Two electrons in an elliptic quantum dot

Two electrons in a trap with frequencies 1 and 2.5 have the relative Hamiltonian H = p² + ¼[x² + 6.25y²] + λ/r on ℝ², in oscillator units, with λ = 14. E₁ ≤ E₂ ≤ … are its singlet levels that are odd in x and odd in y.

Bounds, including ρ, are rounded outwards (lower ones down, upper ones up). Gaps come from the printed numbers.

At λ = 0, the levels (i + ½) + 2.5(j + ½), with i odd and j odd, begin with 5.25 at (1, 1), 7.25 at (3, 1), 9.25 at (5, 1), 10.25 at (1, 3), 11.25 at (7, 1), 12.25 at (3, 3), 13.25 at (9, 1), 14.25 at (5, 3) and 15.25 at (1, 5). The tangent 14/r ≥ 21/3.17 − 7r²/3.17³ takes 0.8790 off each squared trap frequency, leaving modes 0.3479 and 2.3175. So E₁ ≥ 10.622 from 6.6246 + 1.5 × 0.3479 + 1.5 × 2.3175 and E₂ ≥ 11.318 from 6.6246 + 3.5 × 0.3479 + 1.5 × 2.3175.

Trial functions are rᵏ sin lθ exp(−0.4r²), with θ the angle from the x axis and |l| ≤ k ≤ D. H sends rᵏ to (l² − k²)rᵏ⁻² + λrᵏ⁻¹ + (1.6k + 1.6)rᵏ + (0.9225 − 1.3125 cos²θ)rᵏ⁺², and between l = 2, 4 and 6, cos²θ has diagonal 1/2, 1/2, 1/2 and couplings 1/4 and 1/4.

Levels rise with λ, and if Eₙ₊₁ ≥ ρ, a state with mean η < ρ and variance σ² proves Eₙ ≥ η − σ²/(ρ − η). So start from E₉ ≥ 15.25, and raise λ while the Ritz value of E₈ (D = 28) stays under that.
λ | Ritz values just below η | η − σ²/(ρ − η) | from here on
2.75 | 11.54, 12.24, 13.34, 14.17 | 15.2129 − (1.6×10⁻⁵)/(15.25 − 15.2129) | E₈ ≥ 15.212
5.75 | 11.47, 12.81, 13.29, 14.47 | 15.1490 − 0.00013/(15.212 − 15.1490) | E₇ ≥ 15.146
7.5 | 10.45, 12.12, 13.49, 13.90 | 15.1090 − (1.3×10⁻⁵)/(15.146 − 15.1090) | E₆ ≥ 15.108
11 | 10.16, 11.76, 13.37, 14.75 | 15.0866 − (2.6×10⁻⁵)/(15.108 − 15.0866) | E₅ ≥ 15.085
11.75 | 10.42, 12.03, 13.64 | 15.0115 − (5.9×10⁻⁶)/(15.085 − 15.0115) | E₄ ≥ 15.011

At λ = 14, take ρ = 15.011. On the lowest three Ritz vectors, each negative eigenvalue μ of H − ρ against (H − ρ)² gives one of Lehmann's lower bounds ρ + 1/μ, from E₃ down. E₁'s gap is relative to its Coulomb shift 5.94.
D | functions | E₃ | E₂ | E₁ | σ² for E₁ | gap | time
4 | 4 | [11.66, 17.84] | ≤ 15.888 | ≤ 12.155 | 2.7 | – | 6 ms
6 | 9 | [11.94, 16.43] | [9.55, 14.10] | ≤ 11.504 | 1.3 | – | 9 ms
8 | 16 | [12.62, 15.59] | [11.09, 13.32] | ≤ 11.275 | 0.54 | – | 10 ms
12 | 36 | [12.97, 14.62] | [11.23, 12.85] | [10.61, 11.20] | 0.039 | 9.9% | 20 ms
16 | 64 | [14.07, 14.42] | [12.789, 12.804] | [11.18897, 11.18928] | 0.0010 | 0.0052% | 40 ms
24 | 144 | [14.39935, 14.39975] | [12.8021088, 12.8021136] | [11.189221905, 11.189221951] | 1.7×10⁻⁷ | 7.7×10⁻⁷% | 90 ms
For E₁ alone, ρ = 11.318 would have served too. E₁'s trial state has weights 0.4079, 0.4024, 0.1488, 0.0341, 0.0059, 0.0008, 0.0001 in l = 2, 4, 6, 8, 10, 12, 14, and under 0.0001 in each other l.